Ground state of 3 logarithmic charges on the interval (0, 1) beside 2 fixed charges

3 classical unit charges move on the interval (0, 1), with the pair energy −ln|x − x′|. Each also has the energy U(x) = −(1/2) ln|x| − 2 ln|x − 1|, from a charge 1/2 fixed at 0 and a charge 2 fixed at 1. Find the lowest energy E₀, and how close small clusters come to it from below.

Bounds are rounded outwards (lower ones down, upper ones up). Gaps come from the printed bounds.

With the order fixed, every term is convex, so the energy lies above its tangent plane and a stationary point is that sector's minimum. Following Stieltjes, let y = Π(x − x_i). The force on x_i from the other mobile charges is y″/(2y′), and must equal U′ = −(1/2)/x − 2/(x − 1). So (x² − x)y″ + (5x − 1)y′ vanishes at all 3 zeros of y, and is a multiple of y. The leading power fixes the factor as 21.

The operator acts as x ↦ 5x − 1, x² ↦ 12x² − 4x, x³ ↦ 21x³ − 9x². Matching powers from the top, each coefficient is the one before times −1, −1/4, −1/21, so y is proportional to the shifted Jacobi polynomial 84x³ − 84x² + 21x − 1, with zeros at 0.062, 0.301, 0.637.

The energy needs only symmetric functions. The discriminant Π(x_i − x_j)² is 2⁻⁴·3⁻¹·5·7⁻², while |y(0)| = 2⁻²·3⁻¹·7⁻¹ and |y(1)| = 3⁻¹·5·7⁻¹. So
E₀ = 3 ln 2 + 3 ln 3 − 2.5 ln 5 + 3.5 ln 7,
which lies between 8.162369 and 8.162370.

Cluster bounds, for comparison. Averaging over all subsets of m charges, E is 6/(m(m − 1)) times the mean energy of a subset in the weaker field tU, with t = (m − 1)/2. The same equation gives a subset's minimum. The last column is the gap per pair, relative to the unit coupling.
m | t | polynomial | best positions | minimum | factor | lower bound | gap
2 | 1/2 | 21x² − 14x + 1 | 0.081, 0.585 | 2.41148 | 3 | 7.234 | 31%